Exactly solvable pieces for the SU(3) Heisenberg model on the J₁–J₂ triangular lattice, J = (1, 1/2)

SU(3) spins, each with three colours, sit on the infinite J₁–J₂ triangular lattice. Its 2D cell has one site (A), and A(1,0) is A shifted by (1,0) cells. Each cell's six bonds form two symmetry classes:
class 1, J₁ = 1: A–A(1,0), A–A(0,1), A–A(1,−1) (first neighbours, making a connected net)
class 2, J₂ = 1/2: A–A(1,1), A–A(2,−1), A–A(1,−2) (second neighbours, making separate nets)
H = Σ J Pᵢⱼ counts each bond once, and Pᵢⱼ swaps two sites' colours. Bound the ground-state energy per site, e.

Decimal bounds are rounded outwards (lower ones down, upper ones up). Gaps and percentages come from the printed numbers.

Let pₖ be the mean of ⟨P⟩ over class k. The classes have 3 and 3 bonds per site, so e = 3p₁ + (3/2)p₂. An operator inequality on a small piece, averaged over its symmetry copies, constrains p₁ and p₂ in any state. Minimizing e under such constraints gives a lower bound. A piece's sites are numbered as listed. The sum C of all swaps within a set equals Σ (column − row) over the boxes of its Young diagram, which has at most three rows, and subsets' diagrams combine by the Littlewood–Richardson rule. Diagrams are given by row lengths, in the order of the C terms.

Single bonds allow −1 ≤ p₁, p₂ ≤ 1, so e ≥ −9/2, with the optimum p = (−1, −1).

Stars.
(a) On the six-arm star {A, A(1,0), A(−1,0), A(0,1), A(0,−1), A(1,−1), A(−1,1)}, P₁₂+P₁₃+P₁₄+P₁₅+P₁₆+P₁₇ = C(1…7) − C(2…7) has minimum −2, at [3,3,1] [3,3] (C = 1, 3), [4,2,1] [4,2] (C = 3, 5) and [5,1,1] [5,1] (C = 7, 9), and next −1. Its six bonds of class 1 give 6p₁ ≥ −2, which the last optimum's −6 violates.
(b) On the twelve-arm star {A, A(1,0), A(−1,0), A(0,1), A(0,−1), A(1,1), A(1,−1), A(−1,1), A(−1,−1), A(2,−1), A(−2,1), A(1,−2), A(−1,2)}, P₁₂+P₁₃+P₁₄+P₁₅+P₁₆+P₁₇+P₁₈+P₁₉+P₁,₁₀+P₁,₁₁+P₁,₁₂+P₁,₁₃ = C(1…13) − C(2…13) has minimum −2, at [6,6,1] [6,6] (C = 22, 24), [7,5,1] [7,5] (C = 24, 26), [8,4,1] [8,4] (C = 28, 30) and others, and next −1. Its six class-1 and six class-2 bonds give 6p₁ + 6p₂ ≥ −2, which the last optimum's −12 violates.
By (a) and (b), e = (1/4)(6p₁) + (1/4)(6p₁ + 6p₂) ≥ −1/2 − 1/2 = −1, now at p = (−1/3, 0).

Simplices.
(c) On the tetrahedron {A, A(1,0), A(0,−1), A(−1,1)}, P₁₂+P₁₃+P₁₄+P₂₃+P₂₄+P₃₄ = C(1…4) has minimum −2, at [2,1,1], and next 0, at [2,2]. Its bonds 1–2, 1–3, 1–4 (class 1) and 2–3, 2–4, 3–4 (class 2) give 3p₁ + 3p₂ ≥ −2, which the last optimum's −1 satisfies.
They gain nothing, as p = (−1/3, 0) still satisfies all 5 inequalities kept for these pieces. The others aren't listed here.

Complete multipartite pieces.
(d) On the complete multipartite graph of 1 + 2 + 2 + 2 sites {A, A(1,0), A(−1,0), A(0,1), A(0,−1), A(1,−1), A(−1,1)}, the sum of the 18 swaps = C(1…7) − C(6,7) − C(4,5) − C(2,3) has minimum −4, at [3,2,2] [2] [2] [2] (C = −1, 1, 1, 1), and next −2, for example at [3,2,2] [2] [2] [1,1] (C = −1, 1, 1, −1). Its twelve class-1 and six class-2 bonds give 12p₁ + 6p₂ ≥ −4, which the last optimum's −4 just meets.
They gain nothing, as p = (−1/3, 0) still satisfies all 13 inequalities kept for these pieces. The others aren't listed here.

Pieces with weighted inner bonds.
(e) On the 8-site piece {A, A(1,0), A(0,1), A(1,1), A(−1,1), A(1,−1), A(0,−1), A(2,−1)}, 6P₁₂ + 3(P₁₃+P₁₄+P₁₅+P₁₆+P₁₇+P₁₈+P₂₃+P₂₄+P₂₅+P₂₆+P₂₇+P₂₈) + P₃₄+P₃₅+P₆₇+P₆₈ = 3C(1…8) − 3C(3…8) + C(6…8) − C(7,8) + C(3…5) − C(4,5) + 3C(1,2) has minimum −8, at [4,2,2] [4,1,1] [2,1] [2] [2,1] [2] [1,1] (C = 2, 3, 0, 1, 0, 1, −1), [4,3,1] [4,2] [2,1] [2] [2,1] [2] [1,1] (C = 4, 5, 0, 1, 0, 1, −1), [5,2,1] [5,1] [3] [2] [2,1] [2] [1,1] (C = 7, 9, 3, 1, 0, 1, −1) and others, and next −6. Its 13 class-1 and four class-2 bonds, counted with their weights, give 34p₁ + 12p₂ ≥ −8, which the last optimum's −34/3 violates.
By (b) and (e), e = (5/44)(6p₁ + 6p₂) + (3/44)(34p₁ + 12p₂) ≥ −5/22 − 6/11 = −17/22, now at p = (−2/11, −5/33).

Trial states give upper bounds.
A group of n sites, antisymmetrized in n colours, has P = −1 inside. Between groups of n and m sites with s colours in common, ⟨P⟩ = s/(nm).
Colour {A, A(−1,0)} with 1,2, {A(0,1), A(1,1)} with 2,3 and {A(0,3), A(0,4)} with 1,3, and repeat by (2,−2) and (1,2). Then p₁ = (3 × (−1) + 15 × 1/4)/18 = 1/24 and p₂ = (14 × 1/4 + 4 × 1/2)/18 = 11/36, so e ≤ 7/12 < 0.5834.
Colour {A, A(1,0), A(0,1)} with 1,2,3, and repeat by (1,1) and (1,−2). Then p₁ = (3 × (−1) + 6 × 1/3)/9 = −1/9 and p₂ = 1/3, so e ≤ 1/6 < 0.1667.
Random colours have e = 3/2, and the second state gains 4/3 on that.

Each row keeps the pieces above it, except in the last column. Gaps run from the exact fractions above to the 1/6 of the second state, relative to that gain.
pieces added | inequalities kept for these pieces (the strongest for each left side) | e ≥ | gap | e ≥ from these and single bonds
single bonds | 4 | −4.5000 | 350% | −4.5000
stars | 7 | −1.0000 | 88% | −1.0000
simplices | 5 | −1.0000 | 88% | −1.5000
complete multipartite pieces | 13 | −1.0000 | 88% | −1.0000
pieces with weighted inner bonds | 145 | −0.7728 | 70% | −0.8361
The last column also rests on:
  5p₁ + p₂ ≥ −2, from equal weights on the tetrahedron {A, A(1,0), A(0,1), A(1,1)}
  21p₁ + 11p₂ ≥ −6, from weights 5 (1–2), 2 (1–3, 1–4, 1–5, 1–6, 1–7, 1–8, 2–3, 2–4, 2–5, 2–6, 2–7, 2–8) and 1 (3–4, 5–6, 7–8) on the 8-site piece {A, A(1,0), A(0,1), A(1,−1), A(0,−1), A(−1,1), A(1,1), A(2,−1)}
  for simplices, e = (3/8)(3p₁ + 3p₂) + (3/8)(5p₁ + p₂) ≥ −3/4 − 3/4 = −3/2
  for complete multipartite pieces, e = (1/4)(12p₁ + 6p₂) ≥ −1
  for pieces with weighted inner bonds, e = (15/122)(21p₁ + 11p₂) + (3/244)(34p₁ + 12p₂) ≥ −45/61 − 6/61 = −51/61
Of the inequalities kept in all rows together, 163 aren't printed above, as no bound in the table needs them.

So −0.7728 ≤ e ≤ 0.1667. The second state leaves slack 10/3 in (b) and 74/9 in (e). Multiplied by 5/44 and 3/44, that is 40% and 60% of the gap of 31/33. With e ≤ 1/6, single bonds and the lettered inequalities force −0.334 ≤ p₁ ≤ 0.445; −0.778 ≤ p₂ ≤ 0.778.

Varying J₂ alone also uses:
  6p₂ ≥ −2, from equal weights on the six-arm star {A, A(1,1), A(−1,−1), A(2,−1), A(−2,1), A(1,−2), A(−1,2)}
  12p₁ + 3p₂ ≥ −3, from weights 2 (4–5, 4–6, 5–6) and 1 (1–4, 1–5, 1–6, 2–4, 2–5, 2–6, 3–4, 3–5, 3–6) on the 6-site piece {A(1,1), A(1,−1), A(−1,1), A, A(1,0), A(0,1)}
The bound is then a broken line:
J₂ | optimal p | e ≥
0 to 1/4 | (−1/3, 1/3) | −1 + J₂
1/4 to 6/17 | (−2/7, 1/7) | −6/7 + (3/7)J₂
6/17 to 1 | (−2/11, −5/33) | −6/11 − (5/11)J₂
1 to 2 | (0, −1/3) | −J₂